Stretching zero-point energy of ClHI⁻

Consider the 2 bonds of ClHI⁻, leaving out all other motion: 1 is Cl–H (1.372 Å, a = 2.06 Å⁻¹); 2 is I–H (2.297 Å, a = 1.36 Å⁻¹). With Δrᵢ a bond's extension and aᵢ its Morse parameter, let xᵢ = aᵢΔrᵢ ∈ ℝ, pᵢ = −i∂/∂xᵢ and yᵢ = 1 − exp(−xᵢ). Wilson's kinetic matrix and B3LYP/def2-TZVPPD force constants, rounded and without couplings under 0.4%, give symmetric matrices g and f. In cm⁻¹, H = p·gp + y·fy, with

p·gp = 73.03p₁² + 31.18p₂² − 93.72p₁p₂,
y·fy = 16390y₁² + 4106y₂² + 9508y₁y₂.

Bound its lowest eigenvalue E. All claims are about this model, not about experiment.

Bounds, including any figure marked "at least" or "at most", are rounded outwards (lower ones down, upper ones up); within lower bounds, ε and d·η/2 are rounded up, and the bonds' energies down, while the full N is shrunk slightly. The percentages below come from the printed numbers.

Uncoupled, each bond would be a Morse oscillator with energy √(gᵢᵢfᵢᵢ) − gᵢᵢ/4, in all 1075.800 + 350.011 = 1425.811. Since |2gᵢⱼpᵢpⱼ| ≤ ε(gᵢᵢpᵢ² + gⱼⱼpⱼ²) for ε = |gᵢⱼ|/√(gᵢᵢgⱼⱼ), and likewise for f, paying for the cross terms leaves the shares (0.017, 0.017) of the gᵢᵢ and (0.42, 0.42) of the fᵢᵢ. So E ≥ 92.13 + 30.1 = 122.23, and with one quantum in bond 2 the next level is at least 181.63.

Completing a square with any vector field F(x) gives p·gp ≥ div F − F·g⁻¹F. Take F = N(y − η) for a matrix N with diagonal d, so that div F = Σdᵢ(1 − yᵢ), and put η = f⁻¹d/2. What remains is a quadratic form, and

E ≥ tr N − d·η/2 whenever f − Nᵀg⁻¹N ⪰ 0.

For N = diag(201.7, 50.9) that matrix has the pivots 771, 2.54, and E ≥ 252.6 − 0.63. The choice N = √(gf) makes the matrix vanish. Its trace is half the sum of the harmonic frequencies 128.8, 1871.1, which before their rounding is at least 999.97. It has d = (1034.47, −34.50) and η = (0.0493, −0.0613), whose unrounded values give d·η/2 ≤ 26.59. A rounded version that passes the test exactly is N = [1034.46, 154.78; −619.82, −34.5], which gives 973.3.

From above, take the product of exp(−bᵢ(1 − mᵢ)xᵢ + bᵢyᵢ), with b = (14.98, 11.48) and means ⟨y⟩ = m = (0.0312, 0.00742). Its energy is 707.57 (kinetic) + 707.50 (variances) + 18.38 (m·fm). Ritz's method multiplies it by polynomials in y. Each distance below is to the best opposite bound, 973.38 or 979.7, relative to the anharmonic correction 26.59.

method | bound | distance | time
N diagonal | ≥ 251.97 | 2740% | 20 ms
N full (4 entries) | ≥ 973.38 | 24% | 2 ms
degree 0 (1 function) | ≤ 1433.5 | 1730% | 10 ms
degree 2 (6 functions) | ≤ 1140.7 | 629% | 20 ms
degree 4 (15 functions) | ≤ 1065.6 | 347% | 20 ms
degree 6 (28 functions) | ≤ 1032.7 | 223% | 20 ms
degree 8 (45 functions) | ≤ 1011.0 | 141% | 20 ms
degree 12 (91 functions) | ≤ 990.0 | 63% | 20 ms
degree 16 (153 functions) | ≤ 984.1 | 40% | 20 ms
degree 24 (325 functions) | ≤ 980.4 | 26% | 30 ms
degree 40 (861 functions) | ≤ 979.7 | 24% | 90 ms

Temple's inequality cannot start, since 181.63 is 798 below the trial energy. So 973.38 ≤ E ≤ 979.7 for ClHI⁻, and the uncoupled value is too high by at least 440.

Relative to the diagonal, bonds 1 and 2 are coupled by −0.982 in g and 0.580 in f, and their y's have correlation −0.819 in the Ritz state. Ignoring it costs at most 730 from below (N diagonal) and at most 470 from above (a product).

Gaps and ratios use the printed bounds unless stated. Intermediate decimals and uncertified values are each rounded from full precision. The final lower bound is that of the full N, kept to eight decimals. The rounded N that is printed proves less.